A band-filling lower bound for the Kondo lattice model on the square lattice at n = 5/6

Spin-½ electrons move on an infinite two-dimensional lattice. Each site i also has a localized spin ½, labelled i′. The bond vectors, in the lattice basis, are (1,0), (0,1). Each site has four bonds.

  H = −Σ_bonds t T_ij + Σ_sites J_K S_i·S_i′,

with T_ij = Σ_σ (c†_iσ c_jσ + h.c.), n_i = n_i↑ + n_i↓ and S_i the spin at i. Here t = 1 and J_K = 0.5. There are n = 5/6 electrons per site, and e is the ground-state energy per site. How well does Pauli's principle for composite fermions bound e?

Bounds are rounded outwards (lower ones down, upper ones up). Gaps and percentages come from the printed numbers.

All sites are equivalent, so a ground state averaged over lattice symmetries and spin rotations has ⟨n_iσ⟩ = 5/12. Let F_i = (S_i′·σ)c_i, with σ the Pauli matrices, and y = S_i·S_i′. Summed over spin, c†F = 2y and F†F = (3/4)n_i − 2y. The mean anticommutators are 1 for c and 3/4 − 2⟨y⟩ for F, with no cross term, and ⟨y⟩ ≥ −5/8 makes the latter at most 2. For any μ and λ, H − (μ − 3λ/4)N is a quadratic form in (c, F), and each level ε of the hopping matrix gives it the block [[ε − μ, 0.125 + λ/2], [0.125 + λ/2, λ]]. Since 0 ≤ A†A ≤ {A, A†} for any sum A of these operators, the matching block of occupations lies between 0 and diag(1, 2). Its least energy f is the sum of the negative eigenvalues of that diagonal matrix times the form's block. They solve E² − τE + D = 0, with τ the product's trace and D its determinant. With both spins,
  e ≥ (5/6)μ − 0.625λ + 2 avg f(ε),
where avg is the mean over the levels.

The band is ε = −2 cos k₁ − 2 cos k₂. Let w sum the products of t over the walks of j steps from the origin to each site. By j:
    1: 1 on (−1,0), (0,−1), (0,1), (1,0). Σw² = 4.
    2: 4 on (0,0); 2 on (−1,−1), (−1,1), (1,−1), (1,1); 1 on (−2,0), (0,−2), (0,2), (2,0). Σw² = 36.
    3: 9 on (−1,0), (0,−1), (0,1), (1,0); 3 on (−2,−1), (−2,1), (−1,−2), (−1,2), (1,−2), (1,2), (2,−1), (2,1); 1 on (−3,0), (0,−3), (0,3), (3,0). Σw² = 400.
    4: 36 on (0,0); 24 on 4 sites; 16 on 4 sites; 6 on 4 sites; 4 on 8 sites; 1 on 4 sites. Σw² = 4900.
    5: 100 on 4 sites; 50 on 8 sites; 25 on 4 sites; 10 on 8 sites; 5 on 8 sites; 1 on 4 sites. Σw² = 63504.
    6: 400 on (0,0); 300 on 4 sites; 225 on 4 sites; 120 on 4 sites; 90 on 8 sites; 36 on 4 sites; 20 on 4 sites; 15 on 8 sites; 6 on 8 sites; 1 on 4 sites. Σw² = 853776.
The moment M_j = avg ε^j is (−1)^j w at the start, and M_2j = Σw². So M_2 = 4, M_4 = 36, M_6 = 400 and M_8 = 4900, and odd ones vanish.

A site's |t| add up to 4, so x = ε/4 lies in [−1, 1], and any polynomial p(x) ≤ f there gives a bound. It suffices that p ≤ 0, p ≤ τ and p² − τp + D ≥ 0, which exact root isolation confirms. The mean of x^j is M_j/4^j.
  μ = −0.4, λ = 0: τ = ε + 0.4, D = −0.03125, p = −1.931x² + 1.614x − 0.353, and −1/3 + 2(−0.353 − 1.931 × 0.25) gives e ≥ −2.0049.
  μ = −0.4, λ = 0: τ = ε + 0.4, D = −0.03125, p = 1.231x⁴ + 0.346x³ − 2.817x² + 1.454x − 0.223, and −1/3 + 2(−0.223 − 2.817 × 0.25 + 1.231 × 0.140625) gives e ≥ −1.8417.
  μ = −0.4, λ = 0: τ = ε + 0.4, D = −0.03125, p = −2.202x⁶ − 0.968x⁵ + 4.128x⁴ + 1.409x³ − 3.727x² + 1.253x − 0.146, and −1/3 + 2(−0.146 − 3.727 × 0.25 + 4.128 × 0.140625 − 2.202 × 25/256) gives e ≥ −1.7580.
For the last, with each entry rounded from its exact value:
ε | τ | D | roots | f | p
−4 | −3.600 | −0.031 | −3.609, 0.009 | −3.609 | −3.641
−3 | −2.600 | −0.031 | −2.612, 0.012 | −2.612 | −2.633
−2 | −1.600 | −0.031 | −1.619, 0.019 | −1.619 | −1.627
−1 | −0.600 | −0.031 | −0.648, 0.048 | −0.648 | −0.698
0 | 0.400 | −0.031 | −0.067, 0.467 | −0.067 | −0.146
1 | 1.400 | −0.031 | −0.022, 1.422 | −0.022 | −0.029
2 | 2.400 | −0.031 | −0.013, 2.413 | −0.013 | −0.082
3 | 3.400 | −0.031 | −0.009, 3.409 | −0.009 | −0.024
4 | 4.400 | −0.031 | −0.007, 4.407 | −0.007 | −0.253

Upper bounds come from trial states. Uncorrelated sites, filled at random so as to minimize just the on-site terms, have energy −0.3125. A Fermi sea among frozen local spins (a net spin of 0.48 per site) gives e ≤ −1.5987. Separate strips holding 3/4 of the bonds, in matrix-product states of bond dimension 50, give e ≤ −1.3733. A gap is the distance from a lower bound to −1.5987, relative to the energy −0.3125 + 1.5987 = 1.2862 gained over the uncorrelated sites.

Higher degrees use longer walks:
highest degree allowed | μ | λ | lower bound | gap | seconds
2 | −0.4 | 0 | −2.0049 | 32% | 0.2
4 | −0.4 | 0 | −1.8417 | 19% | 0.2
6 | −0.4 | 0 | −1.7580 | 12% | 0.2
8 | −0.38 | 0.02 | −1.7131 | 8.9% | 0.2
12 | −0.4 | 0.02 | −1.6829 | 6.5% | 0.4
16 | −0.45 | 0.02 | −1.6719 | 5.7% | 0.6
24 | −0.41 | 0.01 | −1.6644 | 5.1% | 1

Bounding the two parts of H separately gives −1.6087 for the free band (at degree 24) and −0.3125 for the on-site term, or −1.9212 together, a gap of 25%. The table's last row closes 80% of that. With λ = 0, which leaves out the identity for F†F, degree 24 gives −1.6726 in place of −1.6644.

Anderson's bound instead spreads one cell of H − μN over equivalent terms of an operator h on the sites 00 01 10 11, numbered from 1, and takes its lowest level over all particle numbers. Sites are named by position, so 10 is the site at (1,0). The best weights, at μ = −0.24, round to
  h = −2(T_12 + T_13 + T_24 + T_34)/4 + 0.5(S_1·S_1′ + S_2·S_2′ + S_3·S_3′ + S_4·S_4′)/4 + 0.24(n_1 + n_2 + n_3 + n_4)/4.
With 0, 1, 2, … electrons the lowest levels are about 0.00, −0.99, −1.886, −1.892, −1.893, −1.77, −1.65, −0.63, 0.48. The proved minimum gives e ≥ −1.8930 − 0.24 × 5/6 = −2.0930. A separate certificate, not shown, has less rounded coefficients, and its own minimum over all particle numbers gives −2.0925.
Below, J_K varies, and new upper bounds are from mean-field states.
J_K | separate parts | degree 24 | cluster | upper bound
0.125 | −1.6868 | −1.6131 | −2.0214 | −1.5958
0.25 | −1.7650 | −1.6259 | −2.0439 | −1.5964
0.5 | −1.9212 | −1.6644 | −2.0925 | −1.5987
1 | −2.2337 | −1.8001 | −2.2052 | −1.6151
2 | −2.8587 | −2.1907 | −2.5029 | −1.6711
The cluster never beats the degree-24 bound here.

Result: −1.6644 ≤ e ≤ −1.5987, a gap of 5.1%. The lower bound comes from band filling at degree 24, by a separate certificate that is not shown.